The curvature of the energy in N for the Bose–Hubbard model on a star with five arms

The bonds ⟨ij⟩ are 1–2, 1–3, 1–4, 1–5, 1–6. N bosons have H = −Σ t(bᵢ†bⱼ + bⱼ†bᵢ) + Σ U nᵢ(nᵢ − 1)/2. With E(N) the lowest eigenvalue, is G = E(N + 1) + E(N − 1) − 2E(N) positive?
  (a) N = 2; t = 1; U = 2
  (b) N = 2; t = 3; U = 8

Bounds are rounded outwards (lower ones down, upper ones up). Percentages come from the rounded numbers as printed.

(a) Take N = 1. Use the symmetric wavefunction ψ of the N positions, labelled by the sites' occupations. A hop from a site with n bosons then carries a factor n. No off-diagonal element is positive, so by Perron–Frobenius some ground state is nonnegative and has every symmetry. Up to the site permutations (2 3 4 5 6) and (2 3), the amplitudes (with their weights) are ψ₁ on 100000 (1), ψ₂ on 010000 (5). The weight w counts the configurations that share an amplitude, times N!/Π nᵢ!. H is symmetric for the squared norm Σ wψ², and ⟨H⟩ = Σ wψ(Hψ)/Σ wψ². On the amplitudes, H acts as
  (Hψ)₁ = −5ψ₂
  (Hψ)₂ = −ψ₁
For any positive ψ, the lowest level is a weighted average of the entry-by-entry ratios Hψ/ψ, as the overlap of ψ with that nonnegative ground state shows. So the least ratio is a lower bound (Barta), while ⟨H⟩ is an upper bound. ψ = (38, 17) gives Hψ = (−85, −38), with ratios of about −2.24, −2.24. The least gives E(1) ≥ −85/38 ≥ −2.2369, and ⟨H⟩ = (−3230 − 3230)/(1444 + 1445) = −6460/2889 ≤ −2.2360.

Take N = 2. The amplitudes (with their weights) are ψ₁ on 200000 (1), ψ₂ on 110000 (10), ψ₃ on 020000 (5), ψ₄ on 011000 (20). Now
  (Hψ)₁ = 2ψ₁ − 10ψ₂
  (Hψ)₂ = −ψ₁ − ψ₃ − 4ψ₄
  (Hψ)₃ = −2ψ₂ + 2ψ₃
  (Hψ)₄ = −2ψ₂
ψ = (10, 6, 2, 3) gives Hψ = (−40, −24, −8, −12), and the ratios are all equal, so E(2) = −4.

Take N = 3. The amplitudes (with their weights) are ψ₁ on 300000 (1), ψ₂ on 210000 (15), ψ₃ on 120000 (15), ψ₄ on 111000 (60), ψ₅ on 030000 (5), ψ₆ on 021000 (60), ψ₇ on 011100 (60). Now
  (Hψ)₁ = 6ψ₁ − 15ψ₂
  (Hψ)₂ = −ψ₁ + 2ψ₂ − 2ψ₃ − 8ψ₄
  (Hψ)₃ = −2ψ₂ + 2ψ₃ − ψ₅ − 4ψ₆
  (Hψ)₄ = −2ψ₂ − 2ψ₆ − 3ψ₇
  (Hψ)₅ = −3ψ₃ + 6ψ₅
  (Hψ)₆ = −ψ₃ − 2ψ₄ + 2ψ₆
  (Hψ)₇ = −3ψ₄
ψ = (23, 17, 7, 11, 2, 4, 6) gives Hψ = (−117, −91, −38, −60, −9, −21, −33), with ratios of about −5.09, −5.35, −5.43, −5.45, −4.5, −5.25, −5.5. The least gives E(3) ≥ −11/2 = −5.5, and ⟨H⟩ = (−2691 − 23205 − 3990 − 39600 − 90 − 5040 − 11880)/(529 + 4335 + 735 + 7260 + 20 + 960 + 2160) ≤ −5.4063.

Hence G ≥ −5.5 − 2.2369 − 2·(−4) = 0.2631 and G ≤ −5.4063 − 2.236 − 2·(−4) = 0.3577, a range of 27% of the uncertified numerical value 0.356. So G > 0, and at any chemical potential μ strictly between −1.7631 and −1.5, E − μN is lower at N = 2 than at 1 or 3.

(b) Take N = 1. Up to the site permutations (2 3 4 5 6) and (2 3), the amplitudes (with their weights) are ψ₁ on 100000 (1), ψ₂ on 010000 (5). Now
  (Hψ)₁ = −15ψ₂
  (Hψ)₂ = −3ψ₁
ψ = (38, 17) gives Hψ = (−255, −114), with ratios of about −6.71, −6.71. The least gives E(1) ≥ −255/38 ≥ −6.7106, and ⟨H⟩ = (−9690 − 9690)/(1444 + 1445) = −6460/963 ≤ −6.7082.

Take N = 2. The amplitudes (with their weights) are ψ₁ on 200000 (1), ψ₂ on 110000 (10), ψ₃ on 020000 (5), ψ₄ on 011000 (20). Now
  (Hψ)₁ = 8ψ₁ − 30ψ₂
  (Hψ)₂ = −3ψ₁ − 3ψ₃ − 12ψ₄
  (Hψ)₃ = −6ψ₂ + 8ψ₃
  (Hψ)₄ = −6ψ₂
ψ = (35, 23, 7, 12) gives Hψ = (−410, −270, −82, −138), with ratios of about −11.71, −11.74, −11.71, −11.5. The least gives E(2) ≥ −270/23 ≥ −11.7392, and ⟨H⟩ = (−14350 − 62100 − 2870 − 33120)/(1225 + 5290 + 245 + 2880) = −2811/241 ≤ −11.6639.

Take N = 3. The amplitudes (with their weights) are ψ₁ on 300000 (1), ψ₂ on 210000 (15), ψ₃ on 120000 (15), ψ₄ on 111000 (60), ψ₅ on 030000 (5), ψ₆ on 021000 (60), ψ₇ on 011100 (60). Now
  (Hψ)₁ = 24ψ₁ − 45ψ₂
  (Hψ)₂ = −3ψ₁ + 8ψ₂ − 6ψ₃ − 24ψ₄
  (Hψ)₃ = −6ψ₂ + 8ψ₃ − 3ψ₅ − 12ψ₆
  (Hψ)₄ = −6ψ₂ − 6ψ₆ − 9ψ₇
  (Hψ)₅ = −9ψ₃ + 24ψ₅
  (Hψ)₆ = −3ψ₃ − 6ψ₄ + 8ψ₆
  (Hψ)₇ = −9ψ₄
ψ = (38, 33, 13, 24, 3, 8, 14) gives Hψ = (−573, −504, −199, −372, −45, −119, −216), with ratios of about −15.08, −15.27, −15.31, −15.5, −15, −14.875, −15.43. The least gives E(3) ≥ −31/2 = −15.5, and ⟨H⟩ = (−21774 − 249480 − 38805 − 535680 − 675 − 57120 − 181440)/(1444 + 16335 + 2535 + 34560 + 45 + 3840 + 11760) ≤ −15.3855.

Hence G ≥ −15.5 − 6.7106 − 2·(−11.6639) = 1.1172 and G ≤ −15.3855 − 6.7082 − 2·(−11.7392) = 1.3847, a range of 22% of the numerical value 1.234. So G > 0, and at any chemical potential μ strictly between −4.9533 and −3.8361, E − μN is lower at N = 2 than at 1 or 3.